The Neumann gap of a polyomino of 22 squares

· · A B · · ·
· · C D · · ·
E F G H · · ·
· I J K L · ·
M N O P Q R S
· · T · U V ·

With ∂ψ/∂n = 0 on the boundary of these 22 unit squares, the continuum −∇² has λ₁ = 0. Bound λ₂. Refine the bounds with high-order elements.

Bounds are rounded outwards (lower ones down, upper ones up). Widths come from the printed bounds.

Let m be the mean of ψ on a square. Over adjacent pairs, Σ(m − m′)² ≤ ∫|∇ψ|², and the variance within the squares is at most ∫|∇ψ|²/π². Adding the variances between and within them gives 1/λ₂ ≤ 1/a + 1/π², where a is the gap of the squares' graph Laplacian.

Dropping AC, CG, FI, GJ, NO, OP, PQ and UV leaves a tree. Join every pair of squares by its path. By Cauchy–Schwarz, 22/a is at most the largest total length of the paths through one link.

link | smaller side | sizes | each side's summed distances to it | total length
HK | ABCDEFGH | 8, 14 | 14, 33 | 8×14 + 14×14 + 8×33 = 572
KL | LQRSUV | 6, 16 | 11, 38 | 6×16 + 16×11 + 6×38 = 500
JK | IJMNOT | 6, 16 | 9, 40 | 6×16 + 16×9 + 6×40 = 480
LQ | QRSUV | 5, 17 | 6, 54 | 5×17 + 17×6 + 5×54 = 457
DH | ABCD | 4, 18 | 4, 53 | 4×18 + 18×4 + 4×53 = 356
QR | RSV | 3, 19 | 2, 72 | 3×19 + 19×2 + 3×72 = 311
IJ | IMN | 3, 19 | 3, 59 | 3×19 + 19×3 + 3×59 = 291
GH | EFG | 3, 19 | 3, 55 | 3×19 + 19×3 + 3×55 = 279
IN | MN | 2, 20 | 1, 78 | 2×20 + 20×1 + 2×78 = 216
FG | EF | 2, 20 | 1, 74 | 2×20 + 20×1 + 2×74 = 208
BD | AB | 2, 20 | 1, 72 | 2×20 + 20×1 + 2×72 = 204
JO | OT | 2, 20 | 1, 62 | 2×20 + 20×1 + 2×62 = 184
MN | M | 1, 21 | 0, 98 | 21 + 98 = 119
EF | E | 1, 21 | 0, 94 | 21 + 94 = 115
AB | A | 1, 21 | 0, 92 | 21 + 92 = 113
RS | S | 1, 21 | 0, 92 | 21 + 92 = 113
RV | V | 1, 21 | 0, 92 | 21 + 92 = 113
OT | T | 1, 21 | 0, 82 | 21 + 82 = 103
QU | U | 1, 21 | 0, 76 | 21 + 76 = 97
CD | C | 1, 21 | 0, 74 | 21 + 74 = 95
KP | P | 1, 21 | 0, 54 | 21 + 54 = 75

So a ≥ 1/26 and λ₂ ≥ 0.0383. The full Laplacian has the diagonal (2, 2, 3, 3, 1, 3, 4, 3, 3, 4, 4, 2, 1, 3, 4, 3, 4, 3, 1, 1, 2, 2). With 0.154 taken off it, the pivots are 1.85, 1.30, 2.08, 1.12, 0.846, 1.66, 2.35, 0.846, 1.89, 1.53, −0.681, 3.31, 0.846, 2.46, 4.90, 3.07, 3.04, 2.52, 0.449, 0.635, 1.43, 0.0067. Only K's is negative, so a > 0.154 and λ₂ ≥ 0.151. From above, try a bilinear ψ with these corner values:

  ·   · −13 −13 −13   ·   ·   ·
  ·   · −12 −12 −12   ·   ·   ·
 −9  −9  −9  −8  −8   ·   ·   ·
 −9  −8  −6  −4   1   7   ·   ·
 −6  −6  −4   0   6  12  20  22
 −6  −5  −2   1  11  16  19  22
  ·   ·   0  −1  16  17  19   ·

Summed from A to V, ∫|∇ψ|² = (6 + 6 + 76 + 96 + 4 + 34 + 88 + 316 + 48 + 112 + 304 + 366 + 4 + 52 + 88 + 454 + 304 + 220 + 40 + 22 + 124 + 40)/6 = 1402/3, ∫ψ² = (5628 + 5628 + 3820 + 3648 + 2758 + 2320 + 1684 + 964 + 1320 + 496 + 172 + 1704 + 1192 + 676 + 100 + 952 + 4708 + 10204 + 15520 + 16 + 8158 + 11362)/36 = 41515/18 and ∫ψ = −3/2. Without its mean, ψ gives λ₂ ≤ 0.203. On triangles of diameter h, Crouzeix–Raviart elements with Liu's correction, and conforming linear ones, give these lower and upper bounds:

h | edges | lower | upper | width/upper | time
1 | 147 | 0.165 | 0.204 | 19% | 20 ms
1/2 | 558 | 0.175 | 0.191 | 8.4% | 30 ms
1/4 | 2172 | 0.1799 | 0.1857 | 3.1% | 60 ms
1/8 | 8568 | 0.1816 | 0.1839 | 1.3% | 0.4 s (also bounding λ₃ to λ₆)

The finest mesh also proves λ₃ ≥ ρ = 0.328. For a normalized trial state u of energy Λ < ρ and a field σ with div σ = −Λu and σ·n = 0 on the walls, let η² = ∫|σ − ∇u|². Lehmann–Goerisch gives 1/λ₂ ≤ 1/Λ + ρη²/(Λ²(ρ − Λ)).

degree | triangles | η² | lower | upper Λ | width/upper | time
2 | 88 | 0.0044 | 0.1762 | 0.1859 | 5.2% | 20 ms
3 | 304, graded | 5.8×10⁻⁵ | 0.18265 | 0.18279 | 0.077% | 50 ms
4 | 520, graded | 1.6×10⁻⁶ | 0.1827402 | 0.1827439 | 0.0020% | 0.2 s